Bose–Bose mixture on the sawtooth chain at filling 1/2 + 1/2

Each site of the infinite sawtooth chain (a base chain of A sites, with a tip B joined to both ends of each base bond) holds any number of bosons a and b, with n = n_a + n_b. An A site (1/2 of all) has 2 tip bonds and 2 base bonds, and a B site has 2 tip bonds.
H = −Σ_tip K_ij − Σ_base K_ij + Σ u_i, with K_ij = a_i†a_j + ½b_i†b_j + h.c. and u = 4n_a(n_a − 1) + 8n_b(n_b − 1) + 12n_a n_b.
Bound e, the lowest energy per site at mean density ⟨n_a⟩ = 1/2 and ⟨n_b⟩ = 1/2.

Bounds and percentage ranges are rounded outwards (lower ends down, upper ends up). Gaps and other percentages come from the printed numbers.

Anderson's bound writes H as a sum of overlapping cluster Hamiltonians h, each at least its lowest level. A chemical potential handles the density: replacing u by v = u − 3.09n_a − 4.2n_b shifts e by −3.645. Each h conserves N = Σ n, so small N can be diagonalized (levels at or near the minimum are rounded down, to certified floors). For the tail of large N, h is bounded by a sum of one-site floors, since K_ij ≤ κ_i + κ_j with κ = n_a + ½n_b, and minimizing over the composition gives u ≥ 4n² − 4n_a − 8n_b. Of the coefficients of n_a and n_b, the lower is used for n.
A tip bond, from A to B, has h = −K₁₂ + ¼v₁ + ½v₂. On |0, ab⟩, |b, a⟩, |a, b⟩, |ab, 0⟩ it is [2.355, −1/2, −1, 0; −1/2, −2.595, 0, −1; −1, 0, −2.8725, −1/2; 0, −1, −1/2, 1.1775]. For N = 0…6 the lowest levels, with their (N_a, N_b), are 0, −2.3 (0, 1), −3.3201 (2, 0), −2.964 (3, 0), −1.349 (4, 0), 1.56 (5, 0), 5.811 (6, 0). For whole n the floor is n² − 3.55n ≥ 5n − 18.2 on A and 2n² − 6.6n ≥ 5n − 16.8 on B, so h ≥ 5N − 35, which is at least 0 from N = 7 on.
A base bond has h = −K₁₂ + ¼(v₁ + v₂). On |a, b⟩, |ab, 0⟩ (symmetrized) it is [−1.8225, −3/2; −3/2, 1.1775]. For N = 0…6 the lowest levels, with their (N_a, N_b), are 0, −1.773 (1, 0), −2.7811 (2, 0), −2.7817 (3, 0), −1.835 (4, 0), 0.102 (5, 0), 3.017 (6, 0). For whole n the floor is n² − 3.55n ≥ 3n − 10.65 on each end, so h ≥ 3N − 21.3, which is at least −0.3 from N = 7 on.
So e ≥ 3.645 − 3.3201 + 1/2 × (−2.7817) ≥ −1.066.

Trial states bound e from above. The best Gutzwiller product of one-site states that was found without phase separation has probabilities P(0), P(1), … ≈ 0.118, 0.768, 0.111, 0.003, <0.001, … with |⟨a⟩| = 0.68 and |⟨b⟩| = 0.27 on A, and 0.035, 0.929, 0.036, <0.001, … with |⟨a⟩| = 0.27 and |⟨b⟩| = 0.26 on B. From its unrounded amplitudes, on-site energy 0.704 and hopping −0.931 give e ≤ −0.227. Products of clusters of 2 sites, holding 1/2 of the tip bonds, give −0.267. Matrix-product states of bond dimension 2, 4, 8 and 12 give −0.411, −0.495, −0.541 and −0.554. Separating the species, each at density 1, in a matrix-product state, gives 1/2 × (−1.021) + 1/2 × (−0.102), or e ≤ −0.561.

In the table, a cluster's bonds first have equal weights within a class, each with its share of its ends. Then each u, n_a, n_b and bond gets its own weight. The chemical potential is optimized for every entry. Sectors up to the listed N are certified one by one, on symmetric states, which hold the lowest level by Perron–Frobenius. Gaps from the reweighted bounds to −0.561 are relative to T = 1.19, the size of the hopping energy in the phase-separated state.
clusters | sites | N ≤ | states in the largest sector | e ≥ (equal) | e ≥ (reweighted) | gap | seconds
bonds | 2, 2 | 18 | 100 | −1.063 | −0.941 | 32% | 3
pairs of adjacent bonds of one class | 3, 3, 3 | 11 | 300 | −0.902 | −0.743 | 15% | 7
triangles | 3 | 11 | 300 | −0.746 | −0.746 | 16% | 1

Once averaged over the lattice's symmetries, a state has the same ⟨n⟩, ⟨u⟩ and ⟨K⟩ throughout each class, and reweighting exploits that. The optimum of the equally weighted pairs of adjacent bonds of one class has these uncertified averages (leaving out a cluster whose bonds' best weights are nearly 0, where any missing share lies):
part | averages | its best share of the class's u or K
α: 1 B site of degree 2 | ⟨n⟩ = 0.98, ⟨u⟩ = 0.09 | 1.00
β: 2 A sites of degree 1 | ⟨n⟩ = 1.01, ⟨u⟩ = 0.18 | 0.35
2 tip bonds α–β | ⟨K⟩ = 0.22 | 0.99
γ: 1 A site of degree 2 | ⟨n⟩ = 1.05, ⟨u⟩ = 1.61 | 0.44
δ: 2 A sites of degree 1 | ⟨n⟩ = 0.98, ⟨u⟩ = 1.04 | 0.20
2 base bonds γ–δ | ⟨K⟩ = 1.72 | 1.00
After reweighting, ⟨u⟩ = 0.53 on B sites, ⟨u⟩ = 0.68 on A sites, ⟨K⟩ = 0.89 on tip bonds and ⟨K⟩ = 0.91 on base bonds. Leaving the weights of n, of u or of the bonds unoptimized gives −0.853, −0.778 or −0.759. With all weights free, also making equivalent sites agree on every P(n) up to n = 4 gives −0.742. Thus −0.742 ≤ e ≤ −0.561, and the Gutzwiller bound is too high by 28% to 44% of T.

With the hopping scaled by s, using reweighted pairs of adjacent bonds of one class:
s | e ≥ | Gutzwiller e ≤
1/4 | −0.046 | 0.000
1/2 | −0.193 | 0.000
3/4 | −0.434 | −0.043
5/4 | −1.100 | −0.495
3/2 | −1.493 | −0.818
2 | −2.355 | −1.577
As e is concave in s, the true hopping energy at s = 1 is at least (−2.355 + 0.561)/1 = −1.794 and at most (−0.561 + 0.193)/0.5 = −0.736.